Branching on symmetry in a 2-RDM bound: 9 electrons in 7 orbitals of the methylperoxyl radical with its C–O2 bond stretched to 1.65 Å

The methylperoxyl radical (CH₃O₂, SMILES CO[O], with its heavy atoms numbered from the left), with its C–O2 bond stretched from 1.41 to 1.65 Å. Its heavy atoms lie in the xy plane. Bond lengths in Å: O2–O3 1.30. We keep 9 electrons in 7 localized ROHF/cc-pVDZ orbitals of the doublet, and freeze the other 16. Filled in the mean field: 1 = σ(O2–O3), 2 = πz(O2–O3), 3 = p(O3), 4 = σ(C–O2). Half filled: 5 = πz*(O2–O3). Empty: 6 = σ*(C–O2), 7 = σ*(O2–O3).

H = Σ h_pq E_pq + ½ Σ (pq|rs)(E_pq E_rs − δ_qr E_ps), where E_pq = a_p†a_q + b_p†b_q, and a and b annihilate up and down electrons. Our bounds are for this finite model, defined by these rounded integrals, with h_pq = h_qp, (pq|rs) = (qp|rs) = (rs|pq) and all others zero. Repulsion integrals under 15 were replaced by their mean field. All energies are in millihartree.
h11 = −5859, h22 = −4816, h33 = −4626, h44 = −4711, h55 = −4602, h66 = −3340, h77 = −4772, h13 = −19, h14 = −358, h16 = −127, h17 = −50, h25 = 52, h34 = −132, h36 = −92, h46 = 893, h47 = −166, h67 = 19
(11|11) = 843, (11|22) = 615, (11|33) = 603, (11|44) = 520, (11|55) = 604, (11|66) = 416, (11|77) = 765, (22|22) = 686, (22|33) = 405, (22|44) = 584, (22|55) = 465, (22|66) = 462, (22|77) = 599, (33|33) = 794, (33|44) = 324, (33|55) = 681, (33|66) = 282, (33|77) = 609, (44|44) = 752, (44|55) = 363, (44|66) = 608, (44|77) = 513, (55|55) = 725, (55|66) = 307, (55|77) = 616, (66|66) = 600, (66|77) = 414, (77|77) = 755
(12|12) = 46, (13|13) = 36, (14|14) = 29, (15|15) = 25, (16|16) = 17, (17|17) = 222, (24|24) = 44, (25|25) = 105, (26|26) = 17, (27|27) = 29, (35|35) = 35, (37|37) = 31, (46|46) = 171, (47|47) = 26, (57|57) = 33, (67|67) = 17
(11|14) = 52, (11|16) = 27, (11|34) = 23, (11|36) = 18, (11|46) = −142, (11|47) = 35, (22|14) = 28, (22|16) = 19, (22|17) = 125, (22|25) = 106, (22|46) = −167, (22|47) = 15, (22|67) = 17, (33|14) = 24, (33|16) = 24, (33|17) = −172, (33|25) = −124, (33|36) = 56, (33|46) = −52, (33|47) = 17, (44|13) = 15, (44|14) = 22, (44|16) = −16, (44|17) = 140, (44|25) = 110, (44|36) = −22, (44|46) = −121, (44|47) = 17, (55|14) = 23, (55|16) = 24, (55|17) = −131, (55|25) = −112, (55|36) = 43, (55|46) = −74, (55|47) = 16, (66|16) = −20, (66|17) = 99, (66|25) = 78, (66|36) = −29, (77|14) = 37, (77|16) = 29, (77|34) = 17, (77|36) = 24, (77|46) = −147, (77|47) = 24
(12|24) = 18, (12|27) = 22, (12|57) = 27, (13|37) = −30, (14|46) = −23, (14|47) = 25, (14|67) = −16, (15|27) = 15, (15|57) = −23, (16|46) = −20, (17|25) = 120, (17|36) = −27, (17|46) = −68, (17|67) = 18, (24|26) = −23, (24|45) = 19, (25|36) = −19, (25|46) = −47, (47|67) = −17

We want a narrow window on the energy E of the lowest doublet. Does symmetry help more than further positivity conditions? The variational 2-RDM (two-electron reduced density matrix) lower bound, or bootstrap, is a semidefinite program. Its unknowns are the one- and two-body moments (expectation values), and it minimizes ⟨H⟩ under conditions that the true state meets. The moments that it finds, the minimizer, need not be those of any state. They can be taken real, and averaged over spin rotations and the changes of orbitals' signs that leave H unchanged. For an open shell, averaging over rotations makes the program smaller but the bound weaker. We start with the sum rules ⟨N⟩ = 9, ⟨E_pq N⟩ = 9⟨E_pq⟩ and ⟨S²⟩ = ¾, and with ⟨O†O⟩ ≥ 0 for every O that removes two electrons (the P condition), adds two (Q) or moves one (G). Our plan from the start is to branch on a symmetry. In the first step we compare that with some cheap conditions, and then we set a target for the gap. At each later step we try further conditions, going on to larger ones, up to a limit, if none gains much. We shortlist them by their results, and from that list keep the cheapest that meets the target, or else the cheapest that gains at least half as much as the best.

For orbital 1, say, α1 = a1†a1, β1 = b1†b1, α1′ = 1 − α1, n1 = E11, m1 = 2 − n1, q1 = n1 − 1, S1 is its spin, and z1, s1 and d1 project on zero, single and double occupation. A configuration lists the number of electrons in each orbital. The upper bound comes from a trial state, here the lowest doublet eigenvector, at −25669.331. Its main configurations, with their weights rounded down, are 2222100 94.4%, 2220120 1.3%, 1122201 1.0%, 0222102 0.84%, 2122200 0.83%, 2112210 0.30%. Numbers are computed in floating point unless they are called proved. Proved bounds are rounded outwards. Unproved energies and gains can be off by 1 in their last digit, as we round them so that they add up. Working uses the printed numbers, an expectation value given without working uses the unrounded moments, and a 0 may be a small number rounded.

Step 1. P, Q and G give −25679.344, which leaves a gap of 10.013. We show a few of the moments, rounded, in units of 10⁻⁴. We mostly pick ones that differ a lot from the trial state's, or that a test below depends on.
moment | meaning | trial state | minimizer
d7 | σ*(O2–O3) doubly occupied | 102 | 175
m3 | holes in p(O3) | 81 | 299
s5 | πz*(O2–O3) singly occupied | 9762 | 9546
n6n7 | electrons in σ*(C–O2) times electrons in σ*(O2–O3) | 46 | 400
S1·S7 | spin correlation of σ(O2–O3) and σ*(O2–O3) | −96 | −98
E71 | an electron from σ(O2–O3) to σ*(O2–O3) | 310 | 328
E71E52 | electrons from σ(O2–O3) to σ*(O2–O3) and from πz(O2–O3) to πz*(O2–O3) | −1404 | −1565
Against the trial state, the minimizer changes the terms of H that move no electrons by +14.55. Among the others, it saves most on moving two electrons from σ(O2–O3) and πz(O2–O3) to πz*(O2–O3) and σ*(O2–O3) (−4.34), then an electron from σ(O2–O3) to σ*(O2–O3) (−4.17), then an electron from πz(O2–O3) to πz*(O2–O3) (−2.71).

To find the numbered tests, we scan thousands of simple inequalities at the minimizer, and pick a few that it breaks, favouring short ones with a large estimated gain.

(1) The spin of σ(O2–O3) can couple to σ*(O2–O3) only while that holds one electron, and S1·S7 is −¾ in a singlet and ¼ in a triplet. So S1·S7 ≥ −¾ s7.
⟨¾ s7 + S1·S7⟩ = ¾(110) + (−98) = −15.5, which is impossible. The trial state gives 15.3. Mixing in 15.5/30.8 ≈ 50% of the trial state would repair it, so alone it can close at most that much of the gap.

Erdahl's T1 condition is ⟨O†O + OO†⟩ ≥ 0 for any sum O of products of three annihilators. The three-body terms cancel. T2 is like T1, but for products of a creator followed by two annihilators. Braces limit O to some orbitals. Three sets in braces give the orbitals for each of O's three factors. Doublet or quartet limits O to that spin.
A condition's cost is its number of Lagrange multipliers: one for an equation or inequality, and r(r + 1)/2 for each spin block with r rows, which makes 3724 for P, Q and G. Its least eigenvalue is that of its matrix at the current minimizer, in the moments' units, with a row for each distinct product of operators. Its gain is the rise in the bound when we add it and solve again.
To search for good orbitals for a type of condition, we estimate the gains of many choices, solve with up to three of the most promising, and list the best. Other candidates may just take the orbitals of a numbered test. In all we solve with 13 conditions, and list 6.
condition | cost | least eigenvalue | gain
(1) alone | 1 | – | 0.085
T1 on {1,5,7} | 37 | −28 | 0.141
(1) for every choice of orbitals | 42 | – | 0.085
quartet T1 on {1,3,4,6,7} | 55 | −24 | 0.199
T2 on {3,6,7}†{1}{6,7} | 99 | −31 | 0.246
T1 on {1,7}{2,5}{1,4,7} | 157 | −46 | 0.367

Now consider symmetry. Every term of H changes the number of electrons in {2,5} by an even amount, so an eigenstate can be taken to have a definite parity there, which is that of the number of singly occupied orbitals.
{2,5} is odd in the trial state, which requires −1 + s2 + s5 = 0. The minimizer has ⟨−1 + s2 + s5⟩ = −10000 + 261 + 9546 = −193, which shows that it mixes in the other parity.

We can ask that a few orbitals have a positive reduced density matrix, with only the electron numbers and spins that the other orbitals can complete. Its higher moments are new unknowns, shared with any other condition on those orbitals.
We can add the density matrix of such a set with both parities, or branch: solve once with only its even states and once with only its odd ones, and take the lower of the two bounds.
orbitals | both parities | even | odd | gain
{2,5} | −25679.344 | −25620.437 | −25677.848 | 1.496
As planned, we branch on {2,5}, which gains more than the best of the conditions above, though we put a low cap on their cost. Adding all of T1 instead would gain 3.402 at a cost of 6958. The even branch is already above the trial state, so only the odd one needs more work, and its gap is 8.517. We set a target of 2. From now on, a density matrix keeps only the states that can occur in that branch.

Step 2.
moment | meaning | trial state | minimizer
d7 | σ*(O2–O3) doubly occupied | 102 | 171
m3 | holes in p(O3) | 81 | 175
n6n7 | electrons in σ*(C–O2) times electrons in σ*(O2–O3) | 46 | 335
S2·S7 | spin correlation of πz(O2–O3) and σ*(O2–O3) | 14 | 37
E51E72 | electrons from σ(O2–O3) to πz*(O2–O3) and from πz(O2–O3) to σ*(O2–O3) | 484 | 156

The negative eigenvalues of the whole T1 matrix, over spin orbitals, add up to −980 in those units, with most weight on products of the orbitals 157 (10%), 127 (9%), 246 (8%) and 557 (8%). Those of T2 add up to −7284, led by 7†17 (4%), 7†46 (3%), 6†17 (3%) and 5†17 (3%).

(2) W = S1·S7 − S2·S7 vanishes unless σ*(O2–O3) has an unpaired electron. If only orbital 1 has one too, W ≥ −¾, and if only 2 has, W ≥ −¼. If both have, W is 0 in the quartet and ±½√3 in the doublets. So, rounding down, W ≥ −⅞ s7.
⟨⅞ s7 + S1·S7 − S2·S7⟩ = ⅞(115) + (−94) − 37 ≈ −30, which is impossible. The trial state gives 19.8. So alone it can close at most 30/49.8 ≈ 60% of the gap.

(3) This tests the amplitude for moving an electron from σ(O2–O3) to σ*(O2–O3) with the T2 operators u = b7†a1a7 and v = b5†a5a7, writing (u,v) for ⟨u†v + vu†⟩.
(u,u) = ⟨α1α7β7′ + α1′α7′β7⟩ = ⟨½ n7 − d7 + ⅔ S1·S7⟩ = ½(456) − 171 + ⅔(−94) ≈ −5.7, which is already impossible
(v,v) = ⟨α5β5′α7 + α5′β5α7′⟩ = ⟨½ s5 + ⅔ S5·S7⟩ = ½(9701) + ⅔(−47) ≈ 4819
(u,v) = ⟨−a5†b7†b5a1⟩ = ⟨−⅙ E71 − ⅙ E71q5 − ⅓ E51E75⟩ = −⅙(320) − ⅙(145) − ⅓(808) ≈ −347
For O = 16u + v, (O,O) = 256(−5.7) + 4819 + 32(−347) ≈ −7744, which is impossible. The trial state gives 3081.

T2′ extends T2 by letting each of its two squares add its own single annihilators, on any of the same orbitals, to O. A density matrix has a row for each allowed state. Higher moments are chosen to make the least eigenvalue as large as possible, even where kept conditions share them.
We solve with 19 conditions, and list 10.
condition | cost | least eigenvalue | gain
(2) alone | 1 | – | 0.077
T1 on {1,7}{1,7}{2,5} | 39 | −40 | 0.208
T2 on {5,7}†{7}{1,5} | 46 | −30 | 0.214
density matrix of {1,5,7} | 99 | −5.6 | 1.046
T2′ on {1,7}†{5}{1,7} | 115 | −63 | 0.710
T1 on {1,7}{2,5}{1,4,7} | 157 | −48 | 0.262
quartet T1 on {1,2,4,5,6,7} | 210 | −18 | 0.132
(3) for every choice of orbitals | 210 | – | 0.211
T1 on {1,2,5,7} | 220 | −40 | 0.321
T2′ on {1,7}†{1,7}{2,5} | 336 | −73 | 1.502
We keep the density matrix of {1,5,7}, and the gap falls to 7.471.

Step 3.
moment | meaning | trial state | minimizer
q5 | excess electrons in πz*(O2–O3) | 237 | 308
m2q5 | holes in πz(O2–O3) times excess electrons in πz*(O2–O3) | 237 | 308
n6n7 | electrons in σ*(C–O2) times electrons in σ*(O2–O3) | 46 | 327
S1·S2 | spin correlation of σ(O2–O3) and πz(O2–O3) | −17 | −82
E51E72 | electrons from σ(O2–O3) to πz*(O2–O3) and from πz(O2–O3) to σ*(O2–O3) | 484 | 0

The negative eigenvalues of T1 add up to −921, led by 146 (10%), 246 (10%), 557 (9%) and 127 (7%). Those of T2 add up to −6462, led by 7†46 (4%), 6†17 (3%), 7†17 (3%) and 4†36 (2%).

(4) This tests the amplitude for moving two electrons from σ(O2–O3) and πz(O2–O3) to πz*(O2–O3) and σ*(O2–O3) with the T1 operators u = a5b5a7, v = a1b2a5, w = a1a2b5 and x = b1a2a5.
(u,u) = ⟨α5β5α7 + α5′β5′α7′⟩ = ⟨½ − ½ q5 − ½ s5 + ½ q5n7⟩ = 47
(v,v) = ⟨α1β2α5 + α1′β2′α5′⟩ = ⟨½ − ¼ m1 − ¼ m2 + ½ q5 + ¼ m1m2 − ¼ m1q5 − ¼ m2q5 − ⅓ S1·S2 + ⅓ S1·S5 − ⅓ S2·S5⟩ = 4955
(w,w) = ⟨α1α2β5 + α1′α2′β5′⟩ = ⟨½ − ¼ m1 − ¼ m2 + ½ q5 + ¼ m1m2 − ¼ m1q5 − ¼ m2q5 + ⅓ S1·S2 − ⅓ S1·S5 − ⅓ S2·S5⟩ = 4900
(x,x) = ⟨β1α2α5 + β1′α2′α5′⟩ = ⟨½ − ¼ m1 − ¼ m2 + ½ q5 + ¼ m1m2 − ¼ m1q5 − ¼ m2q5 − ⅓ S1·S2 − ⅓ S1·S5 + ⅓ S2·S5⟩ = 4954
(u,v) = ⟨−a7†b5†b2a1⟩ = ⟨−⅙ E51E72 − ⅓ E71E52⟩ = 507
(u,w) = ⟨−a5†a7†a2a1⟩ = ⟨−⅙ E51E72 + ⅙ E71E52⟩ = −254
(u,x) = ⟨a7†b5†b1a2⟩ = ⟨⅓ E51E72 + ⅙ E71E52⟩ = −254
(v,w) = ⟨−a2†b5†b2a5⟩ = ⟨⅔ S2·S5⟩ = 0
(v,x) = ⟨−a1†b2†b1a2⟩ = ⟨⅔ S1·S2⟩ = −55
(w,x) = ⟨−a1†b5†b1a5⟩ = ⟨⅔ S1·S5⟩ = 1
For O = 20u − 2v + w + x, (O,O) = 400(47) + 4(4955) + 4900 + 4954 − 80(507) + 40(−254) + 40(−254) − 4(0) − 4(−55) + 2(1) = −12184, which is impossible. The trial state gives 5593. So alone it can close at most 12184/17777 ≈ 69% of the gap.

(5) An odd number of electrons in σ(O2–O3) and πz(O2–O3) leaves a net spin. With Y = m1 − m2 + 2 q5 − 1 and T = S1 + S2, Y + 2Tz is odd, so its square is at least 1, and averaging over rotations gives 3Y² + 4T² ≥ 3.
⟨Y²⟩ = ⟨5 − m1 + 3 m2 − 4 q5 + 2 z1 + 2 z2 − 4 s5 − 2 m1m2 + 4 m1q5 − 4 m2q5⟩ = 50000 − 376 + 3(341) − 4(308) + 2(99) + 2(15) − 4(9690) − 2(174) + 4(55) − 4(308) = 9523
⟨T²⟩ = ⟨¾ s1 + ¾ s2 + 2 S1·S2⟩ = ¾(179) + ¾(310) + 2(−82) ≈ 203
⟨3Y² + 4T² − 3⟩ = 3(9523) + 4(203) − 30000 = −619, which is impossible. The trial state gives 666.

We solve with 32 conditions, and list 12. From a long list like this one we also drop some at random, but never the best of all.
condition | cost | least eigenvalue | gain
(4) alone | 1 | – | 0.117
(4) with any coefficients | 10 | −30 | 0.117
(5) for every choice of orbitals | 210 | – | 0.092
quartet T1 on {1,2,3,4,6,7} | 210 | −17 | 0.133
T2′ on {1,4,7}†{4}{1,3,6} | 451 | −21 | 0.142
T2′ on {3,4,6} | 606 | −18 | 0.143
quartet T1 | 630 | −23 | 0.233
density matrices of {1,2,5,7} and {3,4,6,7} | 845 | −2.3 | 2.558
T1 on {1,3,4,6,7} | 875 | −44 | 1.019
T2′ on {1,7}†{2,5}{1,2,5,6,7} | 1008 | −53 | 0.923
T1 on {1,2,3,4,6,7} | 2695 | −49 | 1.781
T2′ on {3,4,6}†{4,6,7}{1,3,4,7} | 2863 | −35 | 0.876
We keep the density matrices of {1,2,5,7} and {3,4,6,7}, and the gap falls to 4.913.

Step 4.
moment | meaning | trial state | minimizer
m3 | holes in p(O3) | 81 | 156
S4·S5 | spin correlation of σ(C–O2) and πz*(O2–O3) | 0 | −53
S5·S6 | spin correlation of πz*(O2–O3) and σ*(C–O2) | −2 | 35
E52 | an electron from πz(O2–O3) to πz*(O2–O3) | −917 | −965
E51E72 | electrons from σ(O2–O3) to πz*(O2–O3) and from πz(O2–O3) to σ*(O2–O3) | 484 | 382
Against the trial state, the minimizer changes the terms of H that move no electrons by +9.20. Among the others, it saves most on moving two electrons from σ(O2–O3) and πz(O2–O3) to πz*(O2–O3) and σ*(O2–O3) (−2.40), then an electron from πz(O2–O3) to πz*(O2–O3) (−1.47), then two electrons from σ(O2–O3) and σ(C–O2) to σ*(C–O2) and σ*(O2–O3) (−1.38).

The negative eigenvalues of T1 add up to −400, led by 246 (13%), 456 (11%), 377 (6%) and 146 (6%). Those of T2 add up to −3085, led by 5†46 (5%), 4†45 (4%), 2†37 (3%) and 6†56 (3%).

We solve with 10 conditions, and list 7.
condition | cost | least eigenvalue | gain
quartet T1 | 630 | −4.5 | 0.013
T2′ on {1,4,6,7} | 2928 | −12 | 0.132
T2′ on {1,3,4,6}†{6,7}{1,3,4,6,7} | 3181 | −20 | 0.259
T2 on {1,2,5,7}†{1,5,7}{1,2,3,4,7} | 6636 | −7.3 | 0.275
all of T1 | 6958 | −43 | 0.916
T2′ on {1,3,4,6,7} | 10455 | −37 | 0.946
quartet T2 | 10878 | −40 | 1.329
The last addition has cut the gain of quartet T1 from 0.233 to 0.013. We keep all of T1, and the gap falls to 3.997.

Step 5.
moment | meaning | trial state | minimizer
m3 | holes in p(O3) | 81 | 162
m4n6 | holes in σ(C–O2) times electrons in σ*(C–O2) | 614 | 663
q5n6 | excess electrons in πz*(O2–O3) times electrons in σ*(C–O2) | 53 | 130
S4·S5 | spin correlation of σ(C–O2) and πz*(O2–O3) | 0 | −32
E51E72 | electrons from σ(O2–O3) to πz*(O2–O3) and from πz(O2–O3) to σ*(O2–O3) | 484 | 396

The negative eigenvalues of T2 add up to −1541, led by 5†46 (7%), 4†45 (5%), 4†24 (3%) and 4†47 (3%).

(6) This tests the amplitude for moving an electron from πz(O2–O3) to πz*(O2–O3) with the T2 operators u = b5†a4a6 and v = b2†a4a6.
(u,u) = ⟨α4β5′α6 + α4′β5α6′⟩ = ⟨¼ m4 + ¼ n6 + ¼ m4q5 − ¼ m4n6 − ¼ q5n6 + ⅓ S4·S5 + ⅓ S4·S6 + ⅓ S5·S6⟩ = ¼(358) + ¼(483) + ¼(26) − ¼(663) − ¼(130) + ⅓(−32) + ⅓(−30) + ⅓(2) = −1.5, which is already impossible
(v,v) = ⟨β2′α4α6 + β2α4′α6′⟩ = ⟨½ m4 − ¼ m2m4 + ¼ m2n6 − ¼ m4n6 + ⅓ S2·S4 + ⅓ S2·S6 + ⅓ S4·S6⟩ = ½(358) − ¼(36) + ¼(161) − ¼(663) + ⅓(−8) + ⅓(0) + ⅓(−30) ≈ 32
(u,v) = ⟨b5†b2α4′ − b5†b2α6⟩ = ⟨⅓ E52m4 − ⅓ E52n6 − ⅙ E54E42 − ⅙ E62E56⟩ = ⅓(−3) − ⅓(−58) − ⅙(−59) − ⅙(52) = 19.5
For O = 2u − v, (O,O) = 4(−1.5) + 32 − 4(19.5) = −52, which is impossible. The trial state gives 33. So alone it can close at most 52/85 ≈ 61% of the gap.

We solve with 5 conditions, and list 4.
condition | cost | least eigenvalue | gain
(6) alone | 1 | – | 0.022
(6) with any coefficients | 3 | −11 | 0.022
density matrix of {1,4,6,7} | 637 | −0.26 | 1.236
T2′ on {1,2,4,5,6}†{2,4,7}{1,2,3,4,5,6,7} | 18960 | −22 | 1.326
We keep the density matrix of {1,4,6,7}, and the gap falls to 2.761.

Step 6.
moment | meaning | trial state | minimizer
m3 | holes in p(O3) | 81 | 136
m2n6 | holes in πz(O2–O3) times electrons in σ*(C–O2) | 57 | 145
S4·S5 | spin correlation of σ(C–O2) and πz*(O2–O3) | 0 | −25
E71E52 | electrons from σ(O2–O3) to σ*(O2–O3) and from πz(O2–O3) to πz*(O2–O3) | −1404 | −1469
E71E64 | electrons from σ(O2–O3) to σ*(O2–O3) and from σ(C–O2) to σ*(C–O2) | 927 | 1016

The negative eigenvalues of T2 add up to −1005, led by 5†46 (7%), 4†45 (6%), 4†24 (5%) and 2†35 (3%).

We solve with 3 conditions, and list 2.
condition | cost | least eigenvalue | gain
density matrix of {2,4,5,6} | 208 | −1.4 | 0.214
T2 on {1,2,3,4,5,6}†{1,2,3,5,6,7}{1,2,3,4,5,6,7} | 49617 | −29 | 0.893
We keep T2 on {1,2,3,4,5,6}†{1,2,3,5,6,7}{1,2,3,4,5,6,7}, and the gap falls to 1.868.

That meets the target. Without branching, the same additions and the density matrix of {2,5} with both parities would leave 2.248. For comparison, the odd branch would leave 5.994 with all of T1 at a cost of 6958, or 0.597 with all of T2′ at a cost of 74781.

For the member of the multiplet with Sz = S, which S₊ annihilates, instead of the average over rotations, P, Q and G alone would cost 10675 and leave an energy gap of 5.289.

For the conditions that we kept, the Lagrange multipliers write H as a constant plus terms with nonnegative expectation values (a sum-of-squares certificate, too long to print). Rounding them and the trial state, checking in exact arithmetic and rounding the result outwards proves that the even branch is at least −25620.438, and that −25671.200 ≤ E ≤ −25669.331.
Evaluating the certificate in the trial state shows where the remaining gap is, rounded so as to add up: 0.209 in Q, 0.786 in G, 0.023 in the density matrix of {1,5,7}, 0.137 in the density matrices of {1,2,5,7} and {3,4,6,7}, 0.094 in all of T1, 0.087 in the density matrix of {1,4,6,7} and 0.532 in T2 on {1,2,3,4,5,6}†{1,2,3,5,6,7}{1,2,3,4,5,6,7}. The other conditions have under 0.001 each.